Weighted clusters for a compass–Γ-type model on an eight-coordinated trigonal net, K = (−1, −1), Γ = 0.2

Spins 1/2 with Pauli matrices σ = (X, Y, Z) sit on an infinite eight-coordinated trigonal net. Its 3D cell has six sites (A1 to A6), and A2(0,−1,0) is A2 shifted by (0,−1,0) cells. Each cell's 24 bonds form two symmetry classes:
class 1, K₁ = −1: x-bonds A1–A2, A1–A2(0,−1,0), A1–A3, A1–A3(−1,0,0), A2–A5, A2–A5(0,0,−1), A3–A4, A3–A4(0,0,1), A4–A6, A4–A6(0,−1,0), A5–A6(0,0,1), A5–A6(−1,0,1) (making a connected net)
class 2, K₂ = −1: y-bonds A1–A2(−1,0,0), A1–A3(0,0,−1), A2–A5(0,1,−1), A3–A4(0,1,0), A4–A6(−1,0,0), A5–A6; z-bonds A1–A2(0,−1,1), A1–A3(−1,1,0), A2–A5(−1,0,0), A3–A4(−1,0,1), A4–A6(0,−1,1), A5–A6(−1,1,1) (making separate nets)
H = Σ K σᵞᵢσᵞⱼ + Γ Σ (σᵅᵢσᵝⱼ + σᵝᵢσᵅⱼ) counts each bond once, with Γ = 0.2. Here γ is the bond's own axis, and α and β are the other two. Bound the ground-state energy per site, e.

Bounds are rounded outwards (lower ones down, upper ones up). Gaps and percentages come from the printed numbers.

Let k₁, k₂ be the means of ⟨σᵞσᵞ⟩ over each class and g₁, g₂ those of ⟨σᵅσᵝ + σᵝσᵅ⟩ over each class. Then e = −2k₁ − 2k₂ + 0.4 g₁ + 0.4 g₂. A symmetry that permutes the bonds' axes permutes X, Y and Z with them, by a rotation that includes time reversal if the permutation is odd. One bond is diagonal in Bell states, with levels 1, 1, −1.4, −0.6. Term by term, e ≥ −4 × 1.4 = −5.6000.

Any state bounds e from above. These repeat a unit along the given cell vectors, perhaps with commuting or disjoint gates on top, so that interval arithmetic can evaluate them on the infinite lattice.
optimized unit | repeated by | e ≤
six unentangled spins | (1,0,0) (0,1,0) (0,0,1) | −2.0549
six spins with 24 commuting gates exp(−iθSᶻSᶻ), one a bond, in local axes | (1,0,0) (0,1,0) (0,0,1) | −2.1846
one 16-site and one 2-site cluster | (1,0,0) (1,−1,−1) (0,1,−2) | −2.1055
one 16-site and one 2-site cluster joined by three 4-site and two 3-site gates | (1,0,0) (1,−1,−1) (0,1,−2) | −2.1420

For Anderson's cluster bound, spread one cell's total couplings, −12 for k₁, −12 for k₂, 2.4 for g₁ and 2.4 for g₂, over the matching terms in a cluster, to make an operator W. Averaged over its symmetry copies, ⟨W⟩ = 6e in the ground state, so e ≥ λ/6 for its lowest eigenvalue λ. The weights can be tuned, and other terms added with weights that cancel over equivalent places, since neither changes that average. These are five of 37 clusters tried with tuned weights, each the best trade-off of bound and simplicity in its size range, except IV, picked as a weaker contrast:
I, A1 with four of its eight neighbours: A1, A3, A2(0,−1,0), A2(−1,0,0), A3(−1,1,0)
II, A1 with four of its eight neighbours and two further sites: A1, A2, A3(−1,0,0), A2(−1,0,0), A3(−1,1,0), A5(−1,0,0), A4(−1,1,0)
III, A1 with four of its eight neighbours and three further sites: A1, A2(−1,0,0), A3(−1,1,0), A1(−1,1,0), A2, A3(−1,0,0), A5(−1,0,0), A4(−1,1,0)
IV, a square with four of its 24 neighbours: A1, A2, A5(−1,0,0), A2(−1,0,0), A6(−1,0,0), A3(−1,1,0), A5(0,0,−1), A1(−1,1,0)
V, A1 with six of its eight neighbours and three further sites: A1, A2(−1,0,0), A3(−1,1,0), A1(−1,1,0), A2, A3(−1,0,0), A3(0,0,−1), A2(0,−1,1), A5(−1,0,0), A4(−1,1,0)

The table has certified lower bounds on e, with the number of free weights in brackets. The gap is from a row's best bound to the best trial state's energy, relative to that energy's magnitude, 2.1846.
cluster | sites | bonds by class | equal weights | tuned weights | added pair terms | added four-site terms | gap | seconds
I | 5 | 2+2 | −3.0743 | none free | −2.7941 (6) | none free | 28% | 0.2
II | 7 | 4+4 | −3.0509 | −2.7719 (4) | −2.7105 (44) | not run | 24% | 1
III | 8 | 6+4 | −3.0720 | −2.7596 (6) | −2.6056 (63) | not run | 19% | 3
IV | 8 | 6+4 | −3.0586 | −2.8444 (6) | −2.6508 (52) | not run | 21% | 3
V | 10 | 6+6 | −2.9181 | −2.6450 (8) | not run | not run | 21% | 5
On III, tuned weights close 35% of the gap from −3.0720 and added pair terms 17%.

Number the sites of V from 1 to 10. Each row's terms share its weight evenly.
for | terms | equal weight | mean in a ground state of that W | tuned weight
k₁ | 1–5, 1–6 | −4 | 0.362 | −8.1
k₁ | 2–4, 3–4 | −4 | 0.796 | −1.3
k₁ | 2–9, 3–10 | −4 | 0.580 | −2.6
k₂ | 1–2, 1–3 | −4 | 0.386 | −6.5
k₂ | 1–7, 1–8 | −4 | 0.589 | −4.5
k₂ | 5–9, 6–10 | −4 | 0.759 | −1
g₁ | 1–5, 1–6 | 0.8 | −0.465 | 1.6
g₁ | 2–4, 3–4 | 0.8 | −0.795 | 0.6
g₁ | 2–9, 3–10 | 0.8 | −0.687 | 0.2
g₂ | 1–2, 1–3 | 0.8 | −0.244 | 1.4
g₂ | 1–7, 1–8 | 0.8 | −0.988 | 0.3
g₂ | 5–9, 6–10 | 0.8 | −1.348 | 0.7
Equal weights let k₁ be 0.362 on 1–5 but 0.796 on the equivalent 2–4. Tuning gives these two terms the weights −4.1 and −0.65, and both means become 0.657 in a mixture of the tuned W's lowest states. With these rounded weights, interval Cholesky factorization proves W ≥ −15.8724, so e ≥ −2.6454. The table's −2.6450 comes from a separate certificate, with the weights tuned to seven decimals.

The best lower bound is the table's entry for III with added pair terms, whose certificate isn't printed. So −2.6056 ≤ e ≤ −2.1846, which is 0.1297 to 0.5507 below the unentangled state's −2.0549.
uncertified mean | optimum of cluster III | best trial state | difference × coefficient in e
k₁ | 0.6403 | 0.9005 | −0.5204
k₂ | 0.4589 | 0.1392 | 0.6394
g₁ | −0.5515 | 0.0383 | 0.2359
g₂ | −0.4666 | −0.3016 | 0.0660
The last column adds up to 0.4209, which differs from cluster III's gap of 0.4210 owing to rounding.

Retuning cluster III, without added terms, at other values of Γ gives these bounds, beside its uncertified means:
Γ | e ≥ | k₁ | k₂ | g₁ | g₂
−0.4 | −3.5936 | 0.52 | 0.53 | 0.84 | 1.03
−0.2 | −2.8743 | 0.60 | 0.50 | 0.73 | 0.95
0 | −2.3739 | 0.80 | 0.39 | 0.001 | −0.001
0.4 | −3.3257 | 0.53 | 0.52 | −0.86 | −0.67
0.6 | −3.9646 | 0.44 | 0.55 | −0.91 | −0.75
1 | −5.3664 | 0.30 | 0.57 | −0.97 | −0.85
Used as a trial state at another Γ, the original ground state has energy e + (2g₁ + 2g₂)(Γ − 0.2), which can't be below that row's bound. Since e ≤ −2.1846, Γ = 1 gives 2g₁ + 2g₂ ≥ (−5.3664 + 2.1846)/0.8 ≥ −3.978 and Γ = 0 gives 2g₁ + 2g₂ ≤ (−2.3739 + 2.1846)/(−0.2) ≤ 0.947.